Band bottom of a hexagonal array of dots and antidots with space group P6̄m2

A particle in the infinite continuum has H = −∇²/(4π²) + V. The cell is spanned by two unit vectors 120° apart and a perpendicular one of length 0.8. With centres in fractional coordinates, V = −0.6 in a ball of radius 0.25 centred at (0, 0, 1/2); V = 0.6 in a ball of radius 0.12 centred at (1/3, 2/3, 0); and V = 0 elsewhere. Bound its least energy E₀.

Bounds are rounded outwards (lower ones down, upper ones up), and each term in a sum's upper bound is rounded up. Percentage widths come from the printed numbers.

The balls fill f = (4π/3)×0.25³/(0.8×√3/2) ≈ 0.094469 and (4π/3)×0.12³/(0.8×√3/2) ≈ 0.010447 of the cell. So ⟨V⟩ ≈ −0.050413, its variance is σ² ≈ 0.03523, and −0.6 ≤ E₀ ≤ −0.0504. Wave vectors are listed in the reciprocal basis, so exp(2πi G·r) is periodic for integers G = (h, j, l), and |G|² = (4/3)[h² + hj + j² + 1.171875l²]. The ground state is periodic, and every wave but the constant has kinetic energy t = |G|² ≥ 4/3. Temple's bound is ⟨V⟩ − σ²/(4/3 − 0.6 − ⟨V⟩) ≥ −0.0954. Capping all those t at 4/3 lowers H to 4/3 + V minus 4/3 times the projector on the constant. So E is a lower bound if 4/3 + V − E is positive, with harmonic mean at least 4/3. At E = −0.0879 that mean is 1/(0.094469/(4/3 − 0.5121) + 0.010447/(4/3 + 0.6879) + 0.895084/(4/3 + 0.0879)) ≈ 1.33334.

The Fourier coefficients are V(G) = Σ V f F S, where F = 3(sin x − x cos x)/x³ at x = 2π|G| × radius, and S is the mean of exp(−2πi G·r) over the centres. Let w sum |V(G)|² over a set of equivalent G, so that by Parseval the w total σ². Off the constant, H ≥ t − 0.6, so by the Schur complement any E below 11/15 with Σ w/(t − 0.6 − E) ≤ ⟨V⟩ − E is a lower bound. Try E = −0.0731, with F and w calculated from unrounded values:

G | count | t | x | F | S | w | w/(t − 0.5269) ≤
(1, 0, 0) | 6 | 4/3 | 1.81, 0.87 | 0.707, 0.926 | 1, −0.5 − 0.866i | 0.011245 | 0.01395
(0, 0, 1) | 2 | 1.5625 | 1.96, 0.94 | 0.664, 0.914 | −1, 1 | 0.003760 | 0.00364
(1, 0, 1) | 12 | 139/48 | 2.67, 1.28 | 0.446, 0.845 | −1, −0.5 − 0.866i | 0.006385 | 0.00270
(1, 1, 0) | 6 | 4 | 3.14, 1.51 | 0.304, 0.790 | 1, 1 | 0.000904 | 0.00027
(2, 0, 0) | 6 | 16/3 | 3.63, 1.74 | 0.172, 0.728 | 1, −0.5 + 0.866i | 0.000964 | 0.00021
(1, 1, 1) | 12 | 5.5625 | 3.70, 1.78 | 0.153, 0.717 | −1, 1 | 0.002087 | 0.00042
(0, 0, 2) | 2 | 6.25 | 3.93, 1.88 | 0.103, 0.687 | 1, 1 | 4.53×10⁻⁶ | 0.00001
(2, 0, 1) | 12 | 331/48 | 4.12, 1.98 | 0.062, 0.659 | −1, −0.5 + 0.866i | 0.000179 | 0.00003

The remaining 0.00970, or 28% of σ², has t ≥ 91/12 and adds at most 0.00138. The total, 0.02261, is under ⟨V⟩ − E ≥ 0.02268, so E₀ ≥ −0.0731, which beats −0.0879.

Now keep all waves below t = Λ, and write [g] for a function's matrix in them. Schur's bound subtracts ([V²] − [V]²)/(Λ − 0.6 − E) from [V]. Capping the kinetic energy at Λ replaces [V] by [1/(Λ + V − E)]⁻¹ − Λ + E, since a positive g is at least [1/g]⁻¹. Either way, E is a lower bound if t plus that matrix has no eigenvalue below E.

waves | Λ | Ritz (upper) | Schur | capped | width/(⟨V⟩ − E₀) | time
1 | 4/3 | −0.050 | −0.094 | −0.088 | 218% | 6 ms
21 | 4 | −0.0660 | −0.0714 | −0.0708 | 28% | 7 ms
47 | 6.90 | −0.0673 | −0.0692 | −0.0691 | 10% | 14 ms
149 | 14.1 | −0.06761 | −0.06829 | −0.06827 | 3.8% | 87 ms
393 | 26.9 | −0.06778 | −0.06802 | −0.06802 | 1.4% | 0.8 s
977 | 148/3 | −0.067829 | −0.067923 | −0.067922 | 0.53% | 12 s

So −0.067922 ≤ E₀ ≤ −0.067829. The table's percentages take ⟨V⟩ − E₀ as 0.017416. From 149 waves on, the width falls about as Λ^−1.6. The Ritz state has kinetic energy 0.021, and 16% and 0.71% of its weight in the two sets of balls, which fill 9.4% and 1.0%.

Second-order perturbation theory has Σw/t ≈ 0.00843 + 0.00241 + 0.00220 + 0.00023 + 0.00018 + 0.00038 + 7×10⁻⁷ + 0.00003, plus at most 0.00128. Its energy, in [−0.0656, −0.0642], is provably too high.

At other strengths:

V scaled by | ⟨V⟩ | capped, one wave | E₀ from 393 waves
−1 | 0.0504 | 0.0278 | [0.03824, 0.03841]
0.25 | −0.0126 | −0.0144 | [−0.01355, −0.01353]
1 | −0.0504 | −0.0879 | [−0.06802, −0.06778]
4 | −0.2017 | −1.2984 | [−0.7028, −0.6959]